Ground-state bootstrap of two coupled Kerr oscillators with two-photon driving

Bosonic modes a and b have, with no cut-off on the number of quanta,
  H = a†²a² − 0.5(a†² + a²) + 2b†²b² − 3b†b − 3(b†² + b²) − 0.5(a†b + b†a).
Bound its lowest eigenvalue E₀ on both sides.

Bounds, including derived ones, are rounded outwards (lower ones down, upper ones up). Widths and growth factors come from the printed numbers, and keep two significant digits.

Means are taken in a ground state, averaged over (a, b) → (−a, −b) and complex conjugation, so they are real. The equations of motion are
  [a, H] = 2a†a² − a† − 0.5b
  [b, H] = 4b†b² − 0.5a − 6b† − 3b
Stationarity, ⟨[O, H]⟩ = 0, gives
  O = a²: 4⟨a†a³⟩ + 2⟨a²⟩ − 2⟨a†a⟩ − ⟨ab⟩ − 1 = 0
  O = a†b: −2⟨a†b†a²⟩ + 4⟨b†²ab⟩ − 0.5⟨a†a⟩ − 5⟨ab⟩ − 3⟨b†a⟩ + 0.5⟨b†b⟩ = 0
  O = ab: 2⟨a†a²b⟩ + 4⟨b†ab²⟩ − 0.5⟨a²⟩ − 3⟨ab⟩ − 7⟨b†a⟩ − 0.5⟨b²⟩ = 0
  O = b²: 8⟨b†b³⟩ − ⟨ab⟩ − 2⟨b²⟩ − 12⟨b†b⟩ − 6 = 0
No operator lowers the ground energy, so ⟨O†[H, O]⟩ ≥ 0:
  O = a: −2⟨a†²a²⟩ + ⟨a²⟩ + 0.5⟨b†a⟩ ≥ 0
  O = a†: 2⟨a†²a²⟩ − ⟨a²⟩ + 4⟨a†a⟩ − 0.5⟨b†a⟩ ≥ 0
  O = b: −4⟨b†²b²⟩ + 0.5⟨b†a⟩ + 6⟨b²⟩ + 3⟨b†b⟩ ≥ 0
  O = b†: 4⟨b†²b²⟩ − 0.5⟨b†a⟩ − 6⟨b²⟩ + 5⟨b†b⟩ − 3 ≥ 0
  O = a†a: 2⟨a²⟩ + 0.5⟨b†a⟩ ≥ 0
  O = a†b: 2⟨a†²b†a²b⟩ − 4⟨a†b†²ab²⟩ + 0.5⟨a†b†a²⟩ − ⟨b†a²b⟩ + 6⟨a†ab²⟩ + 7⟨a†b†ab⟩ − 0.5⟨b†²ab⟩ − 4⟨b†²b²⟩ + 0.5⟨b†a⟩ + 6⟨b²⟩ + 3⟨b†b⟩ ≥ 0

For a short certificate, H equals −12.8 + Σ v†Gv, where the positive pivots of G's Gaussian elimination show that it is a sum of squares:
  v = (b², a², b†b, a†a, b†², 1), G = [0.94945, 0, 0.2895, 0, 0, −2.875; 0, 0.6981, 0, 0, 0, −0.56576; 0.2895, 0, 0.9532, 0, −0.2895, −2.407785; 0, 0, 0, 0.3019, 0, −0.4368; 0, 0, −0.2895, 0, 0.09735, 0.51157; −2.875, −0.56576, −2.407785, −0.4368, 0.51157, 12.58263], pivots ≈ 0.95, 0.70, 0.86, 0.30, 4.5×10⁻⁴, 0.074
    v†Gv = a†²a² + 2b†²b² − 0.56576(a†² + a²) − 0.5717a†a − 2.94243(b†² + b²) − 3.47297b†b + 12.77733
  v = (b, a, b†, a†), G = [0.4621, −0.5056, −0.05757, −0.06037; −0.5056, 0.5599, 0.06037, 0.06576; −0.05757, 0.06037, 0.01087, 0.0056; −0.06037, 0.06576, 0.0056, 0.0118], pivots ≈ 0.46, 0.0067, 0.0027, 0.0024
    v†Gv = 0.06576(a†² + a²) + 0.5717a†a − 0.5(a†b + b†a) − 0.05757(b†² + b²) + 0.47297b†b + 0.02267
So E₀ ≥ −12.8.

By themselves, squares O†O with O above degree 2 add nothing, since their leading terms can't cancel. They count in the rows that impose both ⟨O†O⟩ ≥ 0 and ⟨O†[H, O]⟩ ≥ 0. The table has the least and greatest ⟨H⟩ that the constraints allow, for all O up to a degree, from exactly checked semidefinite duals. The width between them is relative to 0.305, the best upper bound's gain over the best coherent state, whose energy is about −11.650.

constraints | free moments | lower | upper | width | seconds
squares only | 25 | −12.181 | none | — | 0.02
both, degree 2 | 35 | −12.179 | −4.553 | 25 | 0.07
both, degree 3 | 76 | −12.028 | −11.609 | 1.4 | 0.5
both, degree 4 | 138 | −11.9551436 | −11.9507 | 0.015 | 5
both, degree 5 | 225 | −11.955138516 | −11.9537 | 0.0047 | 54

A trial state with 30 oscillator states a mode gives E₀ ≤ −11.955138515. With constraints left out at degree 4, each bound's distance from the opposite end of the best interval, [−11.955138516, −11.955138515], grows by the factor in brackets:

restriction | lower | upper
O above degree 2 only annihilates | −12.038 (×16000) | −11.242 (×160)
O above degree 2 has at most one creation operator | −11.95566 (×100) | −11.938 (×3.9)
no O above degree 2 mixes modes | −11.9593 (×820) | −11.881 (×17)
⟨O†[H, O]⟩ ≥ 0 only to degree 3, stationarity kept | −11.9551436 (×1.0) | −11.9507 (×1.0)
⟨O†O⟩ only to degree 3 | −11.975 (×3900) | −11.919 (×8.1)

With ⟨H⟩ at most the trial state's energy, the constraints bound other means, beside uncertified values.

mean of | certified at degree 4 | an optimum with squares only
a†a | [1.04196, 1.04198] | 1.05
b†b | [2.44171, 2.44173] | 2.49
a†²a² | [0.75255, 0.75258] | 0.68
a†² + a² | [1.68498, 1.68500] | 1.62
a†b + b†a | [3.09830, 3.09833] | 3.04
a†b† + ab | [3.06845, 3.06849] | 2.96
a†b†ab | [2.51620, 2.51623] | 2.54

The best coherent state, rounded to a = 0.9 and b = 1.5, gives E₀ ≤ −11.628. The ratio ⟨a†²a²⟩/⟨a†a⟩² is in [0.6931, 0.6932], so the number distribution is narrower than Poisson's. The covariance of a†a and b†b is negative, in [−0.02804, −0.02793].